A wire network of eight cells at flux 1/8 per square

1 2 · · · ·
3 2 · · · ·
4 4 4 5 6 ·
4 4 4 7 6 8

Equal digits mark the unit squares of one cell, and thin wires follow the cells' outlines. With f = 1/8 flux quanta per square, bound the lowest eigenvalue λ of (−i d/ds − a)², where a is the vector potential along a wire and junctions are Kirchhoff. In a superconductor, λ sets the Little–Parks shift of Tc.

Bounds are rounded outwards (lower ones down, upper ones up). Percentages come from the printed bounds.

From the picture's lower left corner, the junctions are at A(1, 4), B(0, 3), C(1, 3), D(0, 2), E(1, 2), F(2, 2), G(3, 2), H(4, 2), I(3, 1), J(4, 1), K(5, 1), L(3, 0), M(4, 0), N(5, 0). A ring of length P whose flux is δ from an integer costs at least (2πδ/P)². Share out each wire's kinetic energy among rings:

cells enclosed | wires | P | flux | level | share | share×level ≥
1 | AB AC BC | 4 | 1/8 | π²/256 | 1/2 | 0.0192
2 | AC AF CE EF | 6 | 1/4 | π²/144 | 1/2 | 0.0342
3 | BC BD CE DE | 4 | 1/8 | π²/256 | 1/2 | 0.0192
4 | DE DL EF FG GI IL | 10 | 3/4 | π²/400 | 1/2 | 0.0123
6, 7 | HJ HK IJ IL KN LM MN | 8 | 3/8 | 9π²/1024 | 1/2 | 0.0433
5, 6, 8 | GH GI HK IJ JM KN′ MN | 10 | 1/2 | π²/100 | 1/2 | 0.0493
1, 2, 3, 4, 5, 7 | AB AF BD DL FG GH HJ JM LM | 16 | 3/2 | π²/256 | 1/2 | 0.0192

No wire's shares may exceed 1 in all, and each wire collects share×level from every ring through it. The phase θ is for later.

wire | cells beside it | ℓ | θ = 2πf∫x dy | share used | cost per probability
AB | 1 | 2 | 0 | 1 | 0.0192 + 0.0192 = 0.0384
AC | 1, 2 | 1 | −π/4 | 1 | 0.0192 + 0.0342 = 0.0534
AF | 2 | 3 | −π | 1 | 0.0342 + 0.0192 = 0.0534
BC | 1, 3 | 1 | 0 | 1 | 0.0192 + 0.0192 = 0.0384
BD | 3 | 1 | 0 | 1 | 0.0192 + 0.0192 = 0.0384
CE | 2, 3 | 1 | −π/4 | 1 | 0.0342 + 0.0192 = 0.0534
DE | 3, 4 | 1 | 0 | 1 | 0.0192 + 0.0123 = 0.0315
DL | 4 | 5 | 0 | 1 | 0.0123 + 0.0192 = 0.0315
EF | 2, 4 | 1 | 0 | 1 | 0.0342 + 0.0123 = 0.0465
FG | 4 | 1 | 0 | 1 | 0.0123 + 0.0192 = 0.0315
GH | 5 | 1 | 0 | 1 | 0.0493 + 0.0192 = 0.0685
GI | 4, 5 | 1 | −3π/4 | 1 | 0.0123 + 0.0493 = 0.0616
HJ | 5, 6 | 1 | −π | 1 | 0.0433 + 0.0192 = 0.0625
HK | 6 | 2 | −5π/4 | 1 | 0.0433 + 0.0493 = 0.0926
IJ | 5, 7 | 1 | 0 | 1 | 0.0433 + 0.0493 = 0.0926
IL | 4, 7 | 1 | −3π/4 | 1 | 0.0123 + 0.0433 = 0.0556
JM | 6, 7 | 1 | −π | 1 | 0.0493 + 0.0192 = 0.0685
KN | 6, 8 | 1 | −5π/4 | 1/2 | 0.0433
KN′ | 8 | 3 | −3π/2 | 1/2 | 0.0493
LM | 7 | 1 | 0 | 1 | 0.0433 + 0.0192 = 0.0625
MN | 6 | 1 | 0 | 1 | 0.0433 + 0.0493 = 0.0926

The cheapest wire bounds the whole, so λ ≥ 0.0315, set by DE, DL and FG. From above, London's trial state has constant modulus. If its phase winds (0, 0, 0, 1, 0, 0, 0, 0) times around the cells, its loop currents 2πj obey Kirchhoff's equations, with lengths as resistances and winding − flux as the source:

4j₁ − j₂ − j₃ = −1/8
−j₁ + 6j₂ − j₃ − j₄ = −1/4
−j₁ − j₂ + 4j₃ − j₄ = −1/8
−j₂ − j₃ + 10j₄ − j₅ − j₇ = 1 − 3/4
−j₄ + 4j₅ − j₆ − j₇ = −1/8
−j₅ + 6j₆ − j₇ − j₈ = −1/4
−j₄ − j₅ − j₆ + 4j₇ = −1/8
−j₆ + 4j₈ = −1/8

Thus j ≈ (−0.06261, −0.06268, −0.06275, −0.00071, −0.06584, −0.07181, −0.06584, −0.04920), and Σj×(right side) ≈ 0.07173. Times 4π², over the total length 31, this gives λ ≤ 0.09135. The windings (0, 0, 0, 1, 0, 1, 0, 0) give the next-lowest value, 0.1615.

Solving on each wire gives an exact count. The levels below k² number Σ⌊kℓ/π⌋ plus the negative pivots of the Hermitian matrix with diagonal Σ cot kℓ and off-diagonals −Σexp(iθ)/sin kℓ.

Here every kℓ is below π, so only the pivots count.

k | pivots, A to N | count
0.2869 | 5.80, 7.74, 5.51, 4.57, 3.68, 4.39, 7.32, 6.62, 8.02, 6.06, 5.02, 3.62, 2.33, 0.0048 | 0
0.287 | 5.79, 7.74, 5.51, 4.57, 3.67, 4.38, 7.32, 6.62, 8.02, 6.05, 5.02, 3.61, 2.32, −0.0054 | 1

The count gives 0.082311 ≤ λ ≤ 0.082369. The rings reach 38% of that upper bound, and London's exceeds it by 11%.

The three methods at this and other fields:

flux f | rings' bound, best shares | λ | London's bound | windings
1/16 | 0.0213 | 0.0486 to 0.0487 | 0.0593 | (0, 0, 0, 1, 0, 0, 0, 0)
1/8 | 0.0337 | 0.082311 to 0.082369 | 0.0914 | (0, 0, 0, 1, 0, 0, 0, 0)
3/16 | 0.0574 | 0.131 to 0.132 | 0.185 | (0, 1, 0, 1, 0, 1, 0, 0)
1/4 | 0.0769 | 0.157 to 0.158 | 0.191 | (0, 1, 0, 2, 0, 1, 0, 0)
3/8 | 0.0385 | 0.186 to 0.187 | 0.306 | (0, 1, 0, 3, 0, 1, 0, 0)
1/2 | 0.0629 | 0.162 to 0.163 | 0.340 | (0, 1, 1, 3, 0, 1, 1, 0)